The band edge of a layered potential

(a) A particle on the line has H = −d²/dx² + V (ħ²/2m = 1). V is periodic, and each period has layers of widths w = (1, 1, 1) and heights h = (0, 2, 8). Enclose the bottom E₀ of the spectrum.
(b) As in (a), with h = (0, 4, 8).

Bounds are rounded outwards (lower ones down, upper ones up), the free gap is rounded down, and the rank-one test's sum is rounded up. Percentages come from the rounded numbers as printed.

(a) The bottom belongs to a periodic function, and H ≥ V + W′ − W² for any W. The mean of V is μ = (2 + 8)/3 = 10/3, an upper bound. With W′ = μ − V, W passes the interfaces at 0, 10/3, 14/3, 0 plus a constant, so centring it gives E₀ ≥ 10/3 − (7/3)² = −19/9 > −2.112, no better than min V.

On one period −d²/dx² ≥ Δ(1 − |1⟩⟨1|), with Δ ≤ 4π²/(Σw)², the free gap, and |1⟩ the normalized constant. By Cauchy–Schwarz, H ≥ E if E < Δ and Σw/(h + Δ − E) ≤ Σw/Δ. Here 4π²/9 > 13/3 = Δ, and E = 5/3 passes the rank-one test: 3/8 + 3/14 + 3/32 ≤ 0.6831 ≤ 9/13. So E₀ ≥ 5/3 > 1.666.

For an upper bound let g be periodic with mean zero and g″ = V − μ, so that ∫Vg = −∫g′². At depth t in each layer, the first-order correction is
  g = −2/9 + 8t/3 − 5t²/3: ∫g′² = 52/27, ∫g² = 11/27
  g = 7/9 − 2t/3 − 2t²/3: ∫g′² = 52/27, ∫g² = 1/5
  g = −5/9 − 2t + 7t²/3: ∫g′² = 52/27, ∫g² = 29/45
In all ∫g′² = 52/9, ∫g² = 169/135 and ∫(V − μ)g² = 112/81. So 1 + (2/3)g gives E₀ ≤ 10/3 + (−416/81 + 448/729)/(3 + 676/1215) = 8910/4321 < 2.063.

So 1.666 ≤ E₀ ≤ 2.063, a gap of 30% of the depth below V's mean (1.32). Numerically (uncertified) E₀ ≈ 2.0179. On the same scale the lower bounds −2.112 and 1.666 miss it by 313% and 27%, and the upper bounds 3.334 and 2.063 by 100% and 3.4%.

(b) The mean of V is μ = (4 + 8)/3 = 4, an upper bound. With W′ = μ − V, W passes the interfaces at 0, 4, 4, 0 plus a constant, so centring it gives E₀ ≥ 4 − 2² = 0, no better than min V.

Here 4π²/9 > 13/3 = Δ, and E = 2 passes the rank-one test: 3/7 + 3/19 + 3/31 ≤ 0.6833 ≤ 9/13. So E₀ ≥ 2.

At depth t in each layer, the first-order correction is
  g = 8t/3 − 2t²: ∫g′² = 16/9, ∫g² = 68/135
  g = 2/3 − 4t/3: ∫g′² = 16/9, ∫g² = 4/27
  g = −2/3 − 4t/3 + 2t²: ∫g′² = 16/9, ∫g² = 68/135
In all ∫g′² = 16/3, ∫g² = 52/45 and ∫(V − μ)g² = 0. So 1 + (2/3)g gives E₀ ≤ 4 + (−128/27)/(3 + 208/405) = 3772/1423 < 2.66.

So 2.00 ≤ E₀ ≤ 2.66, a gap of 45% of the depth below V's mean (1.46). Numerically (uncertified) E₀ ≈ 2.539. On the same scale the lower bounds 0.00 and 2.00 miss it by 174% and 37%, and the upper bounds 4.00 and 2.66 by 100% and 8.3%.